A particle in a polyomino of 17 squares

· · A B ·
C D E F ·
G H I J K
L M N O ·
· · P Q ·

A to Q are unit squares. Bound the lowest eigenvalue λ of the continuum −∇² in the lettered region, with ψ = 0 on its walls. Where is the coarse lower bound's slack?

Bounds are rounded outwards (lower ones down, upper ones up). Gaps come from the printed bounds.

Enlarging the region lowers λ, so the enclosing 5×5 box gives λ ≥ π²(1/25 + 1/25) ≥ 0.7895. Rounding it into a disc of the same area 17 also lowers it (Faber–Krahn), so λ ≥ 2.4048²π/17 ≥ 1.068. Along a wall-to-wall chord of length ℓ, the kinetic energy is at least π²/ℓ² per unit probability. Summed over the axis-parallel chords through a point, 1/ℓ² is 1/25 + 1/25 = 2/25 in I and J; 1/25 + 1/16 = 41/400 in E, F, N and O; 1/25 + 1/9 = 34/225 in G and H; 1/16 + 1/9 = 25/144 in C, D, L and M; 1/25 + 1/4 = 29/100 in A, B, P and Q; 1/25 + 1 = 26/25 in K. So λ ≥ 2π²/25 ≥ 0.7895.

The inscribed 4×3 rectangle CDEFGHIJLMNO gives λ ≤ 25π²/144 ≤ 1.714. A better trial state mixes the normalized ground states of two rectangles, each extended by zero: u₁ on CDEFGHIJLMNO (4×3, level 1.714) and u₂ on ABEFIJNOPQ (2×5, level 2.863). Where they overlap, (∫uᵢuⱼ, ∫∇uᵢ·∇uⱼ) is (0.543, 0.550) for u₁u₂. These are rounded to the safe side, and ψ = 10u₁ + 3u₂ has ∫ψ² ≥ 141.58 and ∫|∇ψ|² ≤ 230.167, so λ ≤ 1.626.

Hersch's method gives each shared edge its own number p, and adds p∫ψ² over that edge to the energy on one side and −p∫ψ² on the other, which changes nothing in total. Each square then separates into intervals with these Robin coefficients at their ends (∞ at walls), and λ is at least the lowest square's level. The table gives each interval's two coefficients and its ground state, with rounded constants and coordinates measured within the square, and adds up the exact levels, each rounded down.

square | x ends: ground state | y ends: ground state | level ≥
A | (∞, 0.58): sin(1.87x) | (−1.63, ∞): sinh(1.46(1−y)) | 3.501 − 2.146 = 1.355
B | (−0.58, ∞): sin(1.08(1−x)) | (−0.93, ∞): sin(0.455(1−y)) | 1.159 + 0.207 = 1.366
C | (∞, −0.88): sin(0.593x) | (−0.64, ∞): sin(1.00(1−y)) | 0.351 + 1.005 = 1.356
D | (0.88, −0.5): sinh(0.231x + 0.27) | (−0.48, ∞): sin(1.19(1−y)) | −0.054 + 1.407 = 1.353
E | (0.5, 0.49): cos(0.956x − 0.48) | (−0.38, 1.63): sin(0.664(1−y) + 0.39) | 0.913 + 0.441 = 1.354
F | (−0.49, ∞): sin(1.18(1−x)) | (−0.5, 0.93): sinh(0.175(1−y) + 0.19) | 1.382 − 0.031 = 1.351
G | (∞, −0.93): sin(0.455x) | (0.64, 0.64): cos(1.07y − 0.54) | 0.207 + 1.154 = 1.361
H | (0.93, −0.17): cos(0.691x − 0.93) | (0.48, 0.48): cos(0.942y − 0.47) | 0.477 + 0.887 = 1.364
I | (0.17, 0.54): cos(0.802x − 0.21) | (0.38, 0.38): cos(0.845y − 0.42) | 0.642 + 0.714 = 1.356
J | (−0.54, 2.93): sin(0.666(1−x) + 0.22) | (0.5, 0.5): cos(0.960y − 0.48) | 0.443 + 0.921 = 1.364
K | (−2.93, ∞): sinh(2.91(1−x)) | (∞, ∞): sin(πy) | −8.485 + 9.869 = 1.384
L | (∞, −0.88): sin(0.593x) | (∞, −0.64): sin(1.00y) | 0.351 + 1.005 = 1.356
M | (0.88, −0.5): sinh(0.231x + 0.27) | (∞, −0.48): sin(1.19y) | −0.054 + 1.407 = 1.353
N | (0.5, 0.49): cos(0.956x − 0.48) | (1.63, −0.38): sin(0.664y + 0.39) | 0.913 + 0.441 = 1.354
O | (−0.49, ∞): sin(1.18(1−x)) | (0.93, −0.5): sinh(0.175y + 0.19) | 1.382 − 0.031 = 1.351
P | (∞, 0.58): sin(1.87x) | (∞, −1.63): sinh(1.46y) | 3.501 − 2.146 = 1.355
Q | (−0.58, ∞): sin(1.08(1−x)) | (∞, −0.93): sin(0.455y) | 1.159 + 0.207 = 1.366

Hence λ ≥ 1.351, set by F and O. Subdividing tightens this. Each row below uses the optimal p on its grid for the lower bound, and Rayleigh–Ritz with piecewise biquadratic functions for the upper one. Graded parts grow as 1:3:5:… from both ends.

parts per side | numbers p | functions | lower | upper | gap/upper | time
1 | 24 | 49 | 1.358 | 1.446 | 6.1% | 10 ms
2 equal | 116 | 233 | 1.387 | 1.437 | 3.5% | 30 ms
4 equal | 504 | 1009 | 1.409 | 1.433 | 1.7% | 60 ms
8 equal | 2096 | 4193 | 1.420 | 1.431 | 0.77% | 0.2 s
8 graded | 2096 | 4193 | 1.4247 | 1.4299 | 0.36% | 0.2 s
16 graded | 8544 | 17089 | 1.4282 | 1.4297 | 0.10% | 1.5 s

The certificate's 1.351 closes 78% of the gap between Faber–Krahn's 1.068 and the upper bound 1.4297.

With undivided squares, the best p makes all 17 levels equal, and their Lagrange multipliers act as probabilities. On the best trial state the 17 inequalities have a total slack of 1.4297 − 1.358 ≈ 0.072. The shares, uncertified, are:

square | multiplier | trial probability | slack
I | 22.7% | 23.9% | 0.4%
H | 17.0% | 17.5% | 0.3%
E, N (each) | 11.8% | 11.2% | 28.3%
J | 8.3% | 8.1% | 19.8%
D, M (each) | 5.9% | 6.1% | 4.3%
F, O (each) | 4.1% | 4.0% | 1.7%
G | 3.0% | 3.2% | 0.1%
C, L (each) | 1.0% | 1.0% | <0.1%
A, P (each) | 1.0% | 0.8% | 4.0%
B, Q (each) | 0.6% | 0.5% | 0.4%
K | 0.2% | 0.1% | 1.9%
sum as rounded | 100.0% | 100.0% | 99.9%